Weighted clusters for the spin-1/2 ring-exchange model on the triangular lattice, K = −0.2

Spins 1/2 sit on the infinite triangular lattice. Its 2D cell has one site (A), and A(1,0) is A shifted by (1,0) cells. Each cell's three bonds are equivalent, with J = 1: A–A(1,0), A–A(0,1), A–A(1,−1).
H = Σ J Sᵢ·Sⱼ + K Σ R counts each bond once, with K = −0.2 and ħ = 1. Each cell has a term R on the rings A–A(0,1)–A(1,0)–A(1,−1), A–A(0,1)–A(1,1)–A(1,0) and A–A(1,−1)–A(2,−1)–A(1,0). It is the cyclic permutation of the four spins plus its inverse. Bound the ground-state energy per site, e.

Bounds are rounded outwards (lower ones down, upper ones up), and a tiny safety margin can shift even round values. Unless stated otherwise, gaps and percentages come from the printed numbers.

Let c be the mean of ⟨S·S⟩ over the bonds and r that of ⟨R⟩ over the rings. Then e = 3c − 0.6 r. One bond has S·S = −3/4, 1/4 at total spin 0, 1, with levels −0.75, 0.25. R lies between −2 and 2. Term by term, e ≥ −3 × 0.75 − 3 × 0.4 = −3.4500.

Any state bounds e from above. These repeat a unit along the given cell vectors, perhaps with commuting or disjoint gates on top, so that interval arithmetic can evaluate them on the infinite lattice.
optimized unit | repeated by | e ≤
one unentangled spin | (1,0) (0,1) | −0.45 + 10⁻⁶
one 16-site cluster | (3,2) (2,−4) | −0.5661
one 16-site cluster joined by three 4-site gates | (3,2) (2,−4) | −0.6077

For Anderson's cluster bound, spread one cell's total couplings, 3 for c and −0.6 for r, over the matching terms in a cluster, to make an operator W. Averaged over its symmetry copies, ⟨W⟩ = e in the ground state, so e ≥ λ for its lowest eigenvalue λ. The weights can be tuned, and other terms added with weights that cancel over equivalent places, since neither changes that average. These are six of 42 clusters tried with tuned weights, each the best trade-off of bound and simplicity in its size range, except V, picked as a weaker contrast:
I, A with five of its six neighbours: A, A(−1,0), A(0,−1), A(−1,1), A(0,1), A(1,−1)
II, a triangle with five of its nine neighbours: A, A(1,0), A(0,1), A(−1,1), A(1,1), A(1,−1), A(2,0), A(2,−1)
III, A with its six neighbours and four further sites: A, A(−1,0), A(0,−1), A(−1,1), A(1,0), A(0,1), A(1,−1), A(1,−2), A(−1,2), A(−1,−1), A(−2,1)
IV, A with its six neighbours and six further sites: A, A(1,0), A(−1,0), A(0,1), A(0,−1), A(1,−1), A(−1,1), A(1,1), A(−1,−1), A(2,−1), A(−2,1), A(1,−2), A(−1,2)
V, A with its six neighbours and six further sites: A, A(1,0), A(−1,0), A(0,1), A(0,−1), A(1,−1), A(−1,1), A(2,0), A(−2,0), A(0,2), A(0,−2), A(2,−2), A(−2,2)
VI, a bond with its eight neighbours and six further sites: A, A(1,0), A(0,1), A(1,−1), A(−1,0), A(2,0), A(0,−1), A(1,1), A(−1,1), A(2,−1), A(0,2), A(1,−2), A(−1,2), A(2,−2), A(−1,3), A(2,−3)

The table has certified lower bounds on e, with the number of free weights in brackets. The gap is from a row's best bound to the best trial state's energy, relative to 0.4577, that state's depth below the infinite-temperature energy −0.15.
cluster | sites | bonds | equal weights | tuned weights | added pair terms | added four-site terms | gap | seconds
I | 6 | 9 | −1.3606 | −1.0636 (5) | −1.0415 (7) | −0.9587 (18) | 77% | 0.1
II | 8 | 14 | −1.1907 | −0.9279 (10) | −0.8962 (15) | −0.8555 (78) | 54% | 0.4
III | 11 | 20 | −0.9398 | −0.8580 (15) | −0.8267 (30) | not run | 48% | 1
IV | 13 | 24 | −0.8399 | −0.8115 (3) | −0.7938 (6) | −0.7630 (52) | 34% | 8
V | 13 | 18 | −1.1540 | −0.9348 (2) | −0.8677 (5) | −0.8190 (27) | 46% | 3
VI | 16 | 33 | −0.9295 | −0.8062 (15) | −0.7712 (35) | not run | 36% | 42
On IV, tuned weights close 12% of the gap from −0.8399, added pair terms 7.6% and added four-site terms 13%.

Number the sites of IV from 1 to 13. Each row's terms share its weight evenly.
for | terms | equal weight | mean in a ground state of that W | tuned weight
c | 1–2, 1–3, 1–4, 1–5, 1–6, 1–7 | 0.75 | −0.220 | 1.451
c | 2–4, 2–6, 3–5, 3–7, 4–7, 5–6 | 0.75 | −0.092 | 0.819
c | 2–8, 2–10, 3–9, 3–11, 4–8, 4–13, 5–9, 5–12, 6–10, 6–12, 7–11, 7–13 | 1.5 | −0.275 | 0.73
r | 1–4–2–6, 3–5–6–1, 3–7–1–5, 3–7–4–1, 5–1–2–6, 7–1–2–4 | −0.3 | 0.192 | −0.246
r | 1–4–8–2, 1–6–10–2, 5–1–6–12, 7–13–4–1, 9–3–1–5, 11–3–1–7 | −0.3 | 0.452 | −0.354
Equal weights let c be −0.275 on 2–8 but −0.092 on the equivalent 2–4. Tuning gives these two terms the weights 0.061 and 0.14, and both means become −0.200 in a mixture of the tuned W's lowest states. For total Sᶻ = 1/2, 3/2, 5/2, 7/2, 9/2, W's lowest levels are −0.8114, −0.8114, −0.8114, −0.5806, −0.4500, and no other sector goes below the least of them. With these rounded weights, interval Cholesky factorization proves W ≥ −0.8115, so e ≥ −0.8115.

That optimum still tells apart operators that the lattice makes equivalent. Added terms equalize the sets (a) and (b) in turn.
set | added terms | mean just before its turn | weight
(a) | S·S on 1–8, 1–9, 1–10, 1–11, 1–12, 1–13 | 0.161 | −0.642
(a) | S·S on 2–5, 2–7, 3–4, 3–6, 4–6, 5–7 | 0.187 | 0.406
(a) | S·S on 8–10, 8–13, 9–11, 9–12, 10–12, 11–13 | 0.225 | 0.236
(b) | S·S on 2–3, 4–5, 6–7 | −0.067 | 0.087
(b) | S·S on 2–12, 2–13, 3–12, 3–13, 4–10, 4–11, 5–10, 5–11, 6–8, 6–9, 7–8, 7–9 | −0.083 | −0.087
The five earlier weights are now 2.159, 0.713, 0.128, −0.237, −0.363. With this rounding, W ≥ −0.7939, so e ≥ −0.7939, a gain of 0.0176. With unrounded weights, the two steps bring 96% and 4% of the gain. The table's −0.7938 comes from a separate certificate, with the weights tuned to seven decimals.

The best lower bound is the table's entry for IV with added four-site terms, whose certificate isn't printed. So −0.7630 ≤ e ≤ −0.6077, which is 0.1577 to 0.3130 below the unentangled state's −0.45. Diagonalizing 18 sites with periods (5,−3) (1,3) gives an uncertified −0.6731.
uncertified mean | optimum of cluster IV | best trial state | difference × coefficient in e
c | −0.1940 | −0.1711 | 0.0687
r | 0.3017 | 0.1575 | 0.0865
The last column adds up to 0.1552, which differs from cluster IV's gap of 0.1553 owing to rounding.

Retuning cluster IV, without added terms, at other values of K gives these bounds, beside its uncertified means:
K | e ≥ | c | r
−0.8 | −4.0501 | 0.25 | 2.00
−0.6 | −2.8501 | 0.25 | 2.00
−0.4 | −1.6501 | 0.25 | 2.00
0.2 | −0.9853 | −0.13 | −0.97
0.6 | −2.1801 | −0.12 | −1.00
Used as a trial state at another K, the original ground state has energy e + (3r)(K + 0.2), which can't be below that row's bound. Since e ≤ −0.6077, K = 0.2 gives r ≥ (−0.9853 + 0.6077)/1.2 ≥ −0.315 and K = −0.4 gives r ≤ (−1.6501 + 0.6077)/(−0.6) ≤ 1.738.